A two-dimensional trion with unlike holes: a lower bound from the local energy, built term by term

Particles 1, 2 and 3 move in the xy plane with masses 10, 200 and 1 and charges 1, 1 and −1, and their centre of mass is at rest. The distances of 1 and 2 from 3 are a and b, and from each other u. Throughout, ∇² stands for Σ∇ᵢ²/mᵢ and ∇f·∇g for Σ∇ᵢf·∇ᵢg/mᵢ, summed over the moving particles. E is the ground-state energy. In units with ħ = 1, in which the Coulomb energy of unit charges at unit distance is 1,
  H = −∇²/2 + V, with V = −1/a − 1/b + 1/u.
A large variational calculation gives E ≈ −2.39071 (computed), and the continuum starts at −400/201. The task is to prove a lower bound without a basis set.

The configurations are |a − b| ≤ u ≤ a + b. The cosines of the triangle's angles at 1, 2 and 3 are c₁ = (a² + u² − b²)/(2au), c₂ = (b² + u² − a²)/(2bu) and c = (a² + b² − u²)/(2ab). The lowest state is unique and has no nodes, so it is a function of a, b and u. With Δ = ∇²,
  |∇a|² = 11/10, |∇b|² = 201/200, |∇u|² = 21/200, ∇a·∇b = c, ∇a·∇u = c₁/10, ∇b·∇u = c₂/200, Δa = 11/(10a), Δb = 201/(200b), Δu = 21/(200u).

The local energy of φ = exp(−S) is
  W = Hφ/φ = V + ΔS/2 − |∇S|²/2.
For any state ψ of this form, integration by parts gives ⟨ψ|H − W|ψ⟩ = ∫|∇ψ − ψ∇φ/φ|²/2 ≥ 0, so E ≥ inf W (Barta's inequality). Here S must be finite inside the region. It may have cusps, but no kink across a surface, which would add a delta function to W. W is concave in the coefficients of S, so optimizing them is a convex problem with one constraint for each configuration, and only a few constraints are active. Adding a multiple of f to S changes W at the rate Δf/2 − ∇S·∇f. It can raise the best bound by at most its coefficient times the sum of these rates, weighted by the active constraints' Lagrange multipliers. Limits are for ε → 0⁺. Where W diverges, the constraint is that its leading coefficient is not negative, and the rates are those of that coefficient. The rates use the printed coefficients. Multipliers and optimized values are only computed. The multipliers add up to 1, apart from those where W diverges, and negligible ones are left out. “Proved” means that W ≥ the bound, with its denominators cleared, was verified rigorously for all configurations by Bernstein subdivision. Proved bounds are rounded down, and the gaps and their percentages come from the bounds and E as printed.

Start with S = αa + βb + γu, for which
  W = (11α − 20)/(20a) + (201β − 400)/(400b) + (21γ + 400)/(400u) − 11α²/20 − 201β²/400 − 21γ²/400 − αβc − αγc₁/10 − βγc₂/200.
With γ = 0, β = 2 and α = 1.82, E ≥ −7.5 is proved, which leaves a gap of 5.1 to the computed E.
At the optimum, the active constraints are:
  (1) a = 1/ε + 0.5, b = 0.5, u = 1/ε (particle 1 far away, in line on the same side of 3): W → −0.55α² − αβ − 0.1αγ − 0.5025β² + 0.005βγ − 0.0525γ² + 1.005β − 2, multiplier 0.5
  (2) a = 0.5, b = 1/ε + 0.5, u = 1/ε (particle 2 far away, in line on the same side of 3): W → −0.55α² − αβ + 0.1αγ − 0.5025β² − 0.005βγ − 0.0525γ² + 1.1α − 2, multiplier 0.5
  (3) a = 0.5 + ε, b = ε, u = 0.5 (particle 2 at 3, in line on the same side of 3): εW → 0.5025β − 1, multiplier 6.6
  (4) a = ε, b = 0.5 + ε, u = 0.5 (particle 1 at 3, in line on the same side of 3): εW → 0.55α − 1, multiplier 6.3
Constraint (1) lies on a = 1/ε + ℓ, b = ℓ, u = 1/ε for some ℓ, where
  W → (201β − 400)/(400ℓ) − 11(α + 10β/11 + γ/11)²/20 − 211(β − γ)²/4400.

Each new term comes from a scan of simple ones, with constants sized from the variational wave function. Every candidate in turn is added, with all the coefficients roughly optimized, and one is picked by how much of the gap it closes, with a penalty for a long Δf. The other candidates shown are sampled afterwards, favouring those that gain, but leaving out any that beat it or nearly tie. Pairs of the candidates shown are tried too, though some may be skipped. A pair is kept only if it looks clearly better than those tried that include the term picked and have no tiny coefficient. The search also tries dropping a term that it added earlier, or changing any constant in it. These tries are reported only when they are adopted.

Round 1. About 170 candidates are tried for a term δf, including these:
  f = ab/(a + b), Δf = (201a⁴ + 199a³b + 180ab³ − 400abu² + 220b⁴)/(200ab(a + b)³).
  f = (a − b)²/(0.3 + u)², Δf = 11(a − b)/(5a(0.3 + u)²) − 201(a − b)/(100b(0.3 + u)²) + (421 − 400c)/(100(0.3 + u)²) − 21(a − b)²/(100u(0.3 + u)³) + (a − b)(c₂ − 20c₁)/(25(0.3 + u)³) + 63(a − b)²/(100(0.3 + u)⁴).
  f = (b − u)²/(0.5 + b + u).
One more from the sample is left out, because its weighted sum of rates is unreliable.
With all the coefficients optimized again:
  f | rates at (1), (2), (3), (4) | weighted sum | best δ | bound
  ab/(a + b) | −2.8, −2.9, 0.50, 0.55 | 3.9 | 0.39 | −6.0
  (a − b)²/(0.3 + u)² | 0, 0, −0.79, −0.86 | −11 | no gain (meaning under about 1% of what is left to gain)
  (b − u)²/(0.5 + b + u) | 8.30, 0, −0.628, 0 | 0.0052 | no gain
Keep ab/(a + b), so that S = αa + βb + γu + δab/(a + b).
With δ = 0.4, γ = 0.4, β = 1.6 and α = 1.44, E ≥ −6.1 is proved, which leaves a gap of 3.7.
At the optimum, the active constraints are:
  (1) a = 1/ε² + 1/ε, b = 1/ε, u = 1/ε² (both far away, in line on the same side of 3): W → −0.55α² − αβ − 0.1αγ − αδ − 0.5025β² + 0.005βγ − 1.005βδ − 0.0525γ² + 0.005γδ − 0.5025δ², multiplier 0.73
  (2) a = 1/ε, b = 1/ε² + 1/ε, u = 1/ε² (both far away, in line on the same side of 3): W → −0.55α² − αβ + 0.1αγ − 1.1αδ − 0.5025β² − 0.005βγ − βδ − 0.0525γ² + 0.1γδ − 0.55δ², multiplier 0.27
  (3) a = 1/ε + ε, b = ε, u = 1/ε (particle 2 at 3, particle 1 far away, in line on the same side of 3): εW → 0.5025β + 0.5025δ − 1, multiplier 5.2
  (4) a = 0.25ε, b = ε, u = 1.25ε (both at 3, in line on opposite sides of 3): εW → 2.2α + 0.5025β + 0.042γ + 0.57674δ − 4.2, multiplier 1.5
  (5) a = 0.33ε, b = ε, u = 1.33ε (both at 3, in line on opposite sides of 3): the coefficient of 1/ε in W, multiplier 0.22

Round 2. About 170 candidates are tried for a term ηf, including these:
  f = ln(0.5 + a + b + u), Δf = 11/(10a(0.5 + a + b + u)) + 201/(200b(0.5 + a + b + u)) + 21/(200u(0.5 + a + b + u)) − (221 + 200c + 20c₁ + c₂)/(100(0.5 + a + b + u)²).
  f = 1/(0.5 + b + u), Δf = −201/(200b(0.5 + b + u)²) − 21/(200u(0.5 + b + u)²) + (111 + c₂)/(50(0.5 + b + u)³).
  f = au/(2 + a + b + u).
  f = u²/(0.3 + u), Δf = 21/(50(0.3 + u)) − 21u/(40(0.3 + u)²) + 21u²/(100(0.3 + u)³).
  f = au/(5 + a + b + u).
  f = ln(0.5 + a² + b²), Δf = (421 + 2a² + 40b² + 400u²)/(25(1 + 2a² + 2b²)²).
With all the coefficients optimized again:
  f | rates at (1), (2), (3), (4), (5) | weighted sum | best η | bound
  ln(0.5 + a + b + u) | 0, 0, 0, 5.5, 4.4 | 9.2 | 0.70 | −4.4
  1/(0.5 + b + u) | 0, 0, 0, −2.2, −2.2 | −3.8 | −0.82 | −4.8
  au/(2 + a + b + u) | −0.088, −1.8, −0.13, 0, 0 | −1.2 | no gain
  u²/(0.3 + u) | −0.18, 0.13, 0, 0, 0 | −0.096 | −8.0 | −5.6
  au/(5 + a + b + u) | −0.088, −1.8, −0.13, 0, 0 | −1.2 | no gain
  ln(0.5 + a² + b²) | 0, 0, 0, 0, 0 | 0 | no gain
Keep ln(0.5 + a + b + u), so that S = αa + βb + γu + δab/(a + b) + η ln(0.5 + a + b + u).
With η = 0.7, δ = 1.5, γ = 0.9, β = 0.75 and α = 0.5, E ≥ −4.5 is proved, which leaves a gap of 2.1.
At the optimum, the active constraints are:
  (1) a = 0.651, b = 0.118, u = 0.533 (in line on the same side of 3): multiplier 0.48
  (2) a = 0.116, b = 0.696, u = 0.58 (in line on the same side of 3): multiplier 0.43
  (3) a = 0.09, b = 0.09, u = 0.18 (in line on opposite sides of 3): multiplier 0.09

Round 3. About 170 candidates are tried for a term ζf, including these:
  f = (a − b)²/(3 + a + b)².
  f = bu/(0.5 + b + u)², Δf = 21b/(200u(0.5 + b + u)²) + 201u/(200b(0.5 + b + u)²) + c₂/(100(0.5 + b + u)²) − b(63 + 2c₂)/(100(0.5 + b + u)³) − u(603 + 2c₂)/(100(0.5 + b + u)³) + 3bu(111 + c₂)/(50(0.5 + b + u)⁴).
  f = (a − b)²/(0.3 + u), Δf = 11(a − b)/(5a(0.3 + u)) − 201(a − b)/(100b(0.3 + u)) + (421 − 400c)/(100(0.3 + u)) − 21(a − b)²/(200u(0.3 + u)²) + (a − b)(c₂ − 20c₁)/(50(0.3 + u)²) + 21(a − b)²/(100(0.3 + u)³).
  f = (u − a)³/(0.5 + b)², Δf = −33(u − a)²/(10a(0.5 + b)²) + 63(u − a)²/(200u(0.5 + b)²) + 3(241 − 40c₁)(u − a)/(100(0.5 + b)²) − 201(u − a)³/(100b(0.5 + b)³) + 3(200c − c₂)(u − a)²/(50(0.5 + b)³) + 603(u − a)³/(100(0.5 + b)⁴).
  f = (u − a)³/(0.2 + b)², Δf = −33(u − a)²/(10a(0.2 + b)²) + 63(u − a)²/(200u(0.2 + b)²) + 3(241 − 40c₁)(u − a)/(100(0.2 + b)²) − 201(u − a)³/(100b(0.2 + b)³) + 3(200c − c₂)(u − a)²/(50(0.2 + b)³) + 603(u − a)³/(100(0.2 + b)⁴).
With all the coefficients optimized again:
  f | rates at (1), (2), (3) | weighted sum | best ζ | bound
  (a − b)²/(3 + a + b)² | −0.24, −0.27, 0.41 | −0.19 | −2.2 | −4.06
  bu/(0.5 + b + u)² | −0.24, −0.18, 0.55 | −0.14 | −0.88 | −4.35
  (a − b)²/(0.3 + u) | −4.6, −5.3, 8.6 | −3.7 | −0.46 | −3.00
  (u − a)³/(0.5 + b)² | −0.33, 1.9, 0.097 | 0.67 | 0.059 | −4.37
  (u − a)³/(0.2 + b)² | −0.29, 4.2, −0.54 | 1.6 | 0.075 | −4.31
Keep (a − b)²/(0.3 + u), so that S = αa + βb + γu + δab/(a + b) + η ln(0.5 + a + b + u) + ζ(a − b)²/(0.3 + u).
With ζ = −0.46, η = 0.4, δ = −0.09, γ = 0.2, β = 1.3 and α = 1.12, E ≥ −3.03 is proved, which leaves a gap of 0.64.
At the optimum, the active constraints are:
  (1) a = 0.561, b = 0.185, u = 0.504 (63° apart as seen from 3): multiplier 0.72
  (2) a = 0.165, b = 0.543, u = 0.492 (63° apart as seen from 3): multiplier 0.28
  (3) a = ε, b = 0.02 + ε, u = 0.02 (particle 1 at 3, in line on the same side of 3): εW → 0.55α + 0.55δ − 0.06875ζ + 55η/54 − 1, multiplier 0.76

Round 4. The term ab/(a + b) now adds little, as the others alone can reach −3.00.
Drop it, so that S = αa + βb + γu + η ln(0.5 + a + b + u) + ζ(a − b)²/(0.3 + u).
With ζ = −0.44, η = 0.36, γ = 0.3, β = 1.3 and α = 1.1, E ≥ −3.02 is proved, which leaves a gap of 0.63.
At the optimum, the active constraints are:
  (1) a = 0.555, b = 0.173, u = 0.504 (64° apart as seen from 3): multiplier 0.63
  (2) a = 0.151, b = 0.503, u = 0.468 (68° apart as seen from 3): multiplier 0.32
  (3) a = 1.005/ε, b = 1.03/ε, u = 0.035/ε (both far away, 1° apart as seen from 3): multiplier 0.05
  (4) a = ε², b = ε + ε², u = ε (both at 3, in line on the same side of 3): ε²W → 0.55α + 1.1η − 1, multiplier 0.48

Round 5. About 170 candidates are tried for a term δf, including these:
  f = au/(a + b + u), Δf = (a⁴ + 21a³b − 2a³u + 40a²b² − 40ab²u − 400au³ − 20b⁴ + 40b²u² + 220bu³ + 200u⁴)/(200abu(a + b + u)²).
  f = (a − b)²/(1 + a + b)³.
  f = u²/(0.3 + u).
  f = ln(0.5 + (u − a)²), Δf = −11(u − a)/(5a(0.5 + (u − a)²)) + 21(u − a)/(100u(0.5 + (u − a)²)) + (241 − 40c₁)/(100(0.5 + (u − a)²)) + (40c₁ − 241)(u − a)²/(50(0.5 + (u − a)²)²).
  f = (u − a)²/(2 + a + u).
  f = au/(0.5 + a + b + u).
  f = (u − a)²/(0.5 + a + u).
With all the coefficients optimized again:
  f | rates at (1), (2), (3), (4) | weighted sum | best δ | bound
  au/(a + b + u) | −0.37, 0.11, 0.028, 0.28 | −0.062 | no gain
  (a − b)²/(1 + a + b)³ | 0.18, 0.14, 0, 0 | 0.16 | 0.29 | −2.97
  u²/(0.3 + u) | −0.019, 0.068, 0.064, 0 | 0.013 | 14 | −2.83
  ln(0.5 + (u − a)²) | 1.8, 0.0062, 0, 0 | 1.1 | 0.015 | −2.99
  (u − a)²/(2 + a + u) | 0.29, 0.24, −2.7, 0 | 0.12 | no gain
  au/(0.5 + a + b + u) | −0.32, 0.15, 0.028, 0 | −0.15 | −0.33 | −2.99
  (u − a)²/(0.5 + a + u) | 0.56, 0.85, −2.7, 0 | 0.49 | no gain
Keep u²/(0.3 + u), so that S = αa + βb + γu + η ln(0.5 + a + b + u) + ζ(a − b)²/(0.3 + u) + δu²/(0.3 + u).
With δ = 14, ζ = −0.48, η = 0.4, γ = −12.3, β = 1.23 and α = 1.042, E ≥ −2.85 is proved, which leaves a gap of 0.46.
At the optimum, the active constraints are:
  (1) a = 0.754, b = 0.208, u = 0.71 (70° apart as seen from 3): multiplier 0.74
  (2) a = 0.139, b = 0.414, u = 0.413 (80° apart as seen from 3): multiplier 0.17
  (3) a = 7.4, b = 1.6, u = 5.8 (in line on the same side of 3): multiplier 0.05
  (4) a = 0.04, b = 0.2, u = 0.16 (in line on the same side of 3): multiplier 0.04

Round 6. About 170 candidates are tried for a term κf, including these:
  f = 1/(1 + a + b), Δf = −11/(10a(1 + a + b)²) − 201/(200b(1 + a + b)²) + (421 + 400c)/(100(1 + a + b)³).
  f = ln(3 + a² + b²), Δf = (1263 + a² + 20b² + 200u²)/(50(3 + a² + b²)²).
  f = a²/(0.5 + b + u)², Δf = 22/(5(0.5 + b + u)²) − 201a²/(100b(0.5 + b + u)³) − 21a²/(100u(0.5 + b + u)³) − 4a(10c + c₁)/(5(0.5 + b + u)³) + 3a²(111 + c₂)/(50(0.5 + b + u)⁴).
  f = ln(2 + a² + b² + u²), Δf = (884 + 3a² + 60b² + 600u²)/(50(2 + a² + b² + u²)²).
  f = ab/(0.5 + a + b)², Δf = 201a/(200b(0.5 + a + b)²) + 11b/(10a(0.5 + a + b)²) + 2c/(0.5 + a + b)² − a(603 + 400c)/(100(0.5 + a + b)³) − b(33 + 20c)/(5(0.5 + a + b)³) + 3ab(421 + 400c)/(100(0.5 + a + b)⁴).
With all the coefficients optimized again:
  f | rates at (1), (2), (3), (4) | weighted sum | best κ | bound
  1/(1 + a + b) | 0.51, −0.047, 0.049, −4.0 | 0.21 | 1.1 | −2.67
  ln(3 + a² + b²) | 0.16, 0.73, −0.73, 0.86 | 0.24 | 0.56 | −2.78
  a²/(0.5 + b + u)² | −0.10, 0.90, −0.094, 2.4 | 0.17 | 0.10 | −2.82
  ln(2 + a² + b² + u²) | 0.13, 1.0, −0.49, 1.4 | 0.30 | 0.62 | −2.74
  ab/(0.5 + a + b)² | −0.33, −0.16, −0.098, 2.9 | −0.16 | −0.47 | −2.77
Keep 1/(1 + a + b), so that S = αa + βb + γu + η ln(0.5 + a + b + u) + ζ(a − b)²/(0.3 + u) + δu²/(0.3 + u) + κ/(1 + a + b).
With κ = 1.1, δ = 16, ζ = −0.47, η = 1.3, γ = −14.97, β = 1.1 and α = 0.9, E ≥ −2.69 is proved, which leaves a gap of 0.30.

So far, S = 0.9a + 1.1b − 14.97u + 1.3 ln(0.5 + a + b + u) − 0.47(a − b)²/(0.3 + u) + 16u²/(0.3 + u) + 1.1/(1 + a + b)
gives E ≥ −2.69. The gap is 5.9% of the first one, and 75% of the binding energy. Optimized, all the terms give −2.67, and leaving out one that was added earlier would give:
  without ln(0.5 + a + b + u): −3.02
  without (a − b)²/(0.3 + u): −7.4
  without u²/(0.3 + u): −2.85

The search went further. Those steps are left out, as each gained little or was not proved, but they did lead to a better bound. The best one proved is E ≥ −2.65, which leaves a gap of 0.26, and comes from
  S = 1.034a + 1.227b − 15.3u + 1.03 ln(0.5 + a + b + u) − 0.46(a − b)²/(0.3 + u) + 16u²/(0.3 + u) + 0.8/(1 + a + b) + 1.8u/(3 + a + b).